Quantum Max Cut on a 4-regular graph with 9 vertices and 18 edges, with weights

On 9 qubits, hᵢⱼ = (1 − SWAPᵢⱼ)/2 projects on a singlet. Bound the top eigenvalue λ of Σ w hᵢⱼ over the 18 edges:
w = 3 on 2–7, 3–4, 4–8, 5–7
w = 1 on 1–2, 1–3, 1–6, 1–9, 2–3, 2–8, 3–5, 4–5, 4–9, 5–6, 6–7, 6–9, 7–8, 8–9

Bounds are rounded outwards (lower ones down, upper ones up). Percentages come from the printed bounds, and the share of λ that the matching achieves is rounded down.

Any state's score bounds λ from below. A maximum cut, {1,3,7,8,9} | {2,4,5,6}, misses 1–3, 1–9, 4–5, 5–6, 7–8, 8–9, and scores 20/2 as a product state. Singlets on the matching 1–2, 3–4, 5–7, 8–9 leave 1/4 on the other edges, and score 8 + 18/4 = 12.5.

From above, a star of d edges has Σh ≤ (d+1)/2, so the positive parts of 2⟨h⟩ − 1 form a fractional matching. Its dual, yᵢ + yⱼ ≥ w with y = 5/2 on {4,7} and 1/2 on {1,2,3,5,6,8,9}, gives λ ≤ (26 + 8.5)/2 = 17.25.

Squares of Hermitian operators are nonnegative, and expand by h² = h and {hᵢⱼ, hᵢₖ} = (hᵢⱼ + hᵢₖ − hⱼₖ)/2. Images are under (2 3)(4 7)(5 8)(6 9).
  (3 − 2(h₂₇ + h₅₇))² = 9 − 6(h₂₇ + h₅₇) − 2h₂₅, weight 2, 2 images
  (3 − 2(h₁₂ + h₁₃ + h₂₃))² = 9 − 6(h₁₂ + h₁₃ + h₂₃), weight 1
  (3 − 2(h₁₆ + h₁₉ + h₆₉))² = 9 − 6(h₁₆ + h₁₉ + h₆₉), weight 1
  (3 − 2(h₂₇ + h₂₈ + h₇₈))² = 9 − 6(h₂₇ + h₂₈ + h₇₈), weight 1, 2 images
  (3 − 2(h₄₈ + h₄₉ + h₈₉))² = 9 − 6(h₄₈ + h₄₉ + h₈₉), weight 1, 2 images
The weighted sum is ≥ 0, with constant 2×2×9 + 9 + 9 + 2×9 + 2×9 = 90. Dropping non-edges, each coefficient of −h should reach 6w:
  1–2, 1–3: 6
  1–6, 1–9: 6
  2–3: 6
  2–7, 3–4: 2×6 + 6 = 18
  2–8, 3–5: 6
  4–5, 7–8: 6
  4–8, 5–7: 2×6 + 6 = 18
  4–9, 6–7: 6
  5–6, 8–9: 6
  6–9: 6
So λ ≤ 90/6 = 15.

Diagonalization certifies 14.21633 ≤ λ ≤ 14.21634. Measured from the lower end, the stars are 21% off and these squares 5.5%. At level k of a hierarchy, a semidefinite program finds the best sum of squares of degree-k polynomials in Paulis or swaps:
  Pauli level 1 (20 moments): λ ≤ 18.2435, 28% off
  swap level 1 (218 moments): λ ≤ 14.4785, 1.8% off
  Pauli level 2 (218 moments, 0.1 s): λ ≤ 14.3433, 0.89% off
  swap level 1 plus products of two edges (900 moments, 2 s): λ ≤ 14.21634, <0.001% off

Uncertified ⟨h⟩ at swap level 1 (in brackets, the top eigenstate), for one edge of each symmetry class: 0.45 (0.36) on 1–2, 0.41 (0.67) on 1–6, 0.50 (0.56) on 2–3, 0.70 (0.69) on 2–7, 0.48 (0.51) on 2–8, 0.25 (0.17) on 4–5, 0.75 (0.79) on 4–8, 0.20 (0.23) on 4–9, 0.52 (0.39) on 5–6, 0.68 (0.14) on 6–9. The relaxation puts 12.259 on the 36 pairs within {1…9}, where a total spin ≥ 1/2 allows (9 − 1)(9 + 3)/8 = 12. That constraint alone gives 14.4132, closing 25% of the gap.

Total spin 9/2 scores 0. For each lower total spin S, the top eigenvalue, and its bound from swap level 1 with ⟨hS²⟩ = S(S+1)⟨h⟩ imposed:
  S = 7/2, irrep [8,1], dimension 9 − 1 = 8: x/2 ≈ 5.842, where x³ − 23x² + 162x − 348 = 0; bound 5.849
  S = 5/2, irrep [7,2], dimension 36 − 9 = 27: 11.151; bound 11.195
  S = 3/2, irrep [6,3], dimension 84 − 36 = 48: 13.313; bound 13.459
  S = 1/2, irrep [5,4], dimension 126 − 84 = 42: 14.216; bound 14.408
Only S = 1/2 has a bound reaching λ.

By the printed squares alone, the matching achieves 12.5/15 ≥ 83.3% of λ.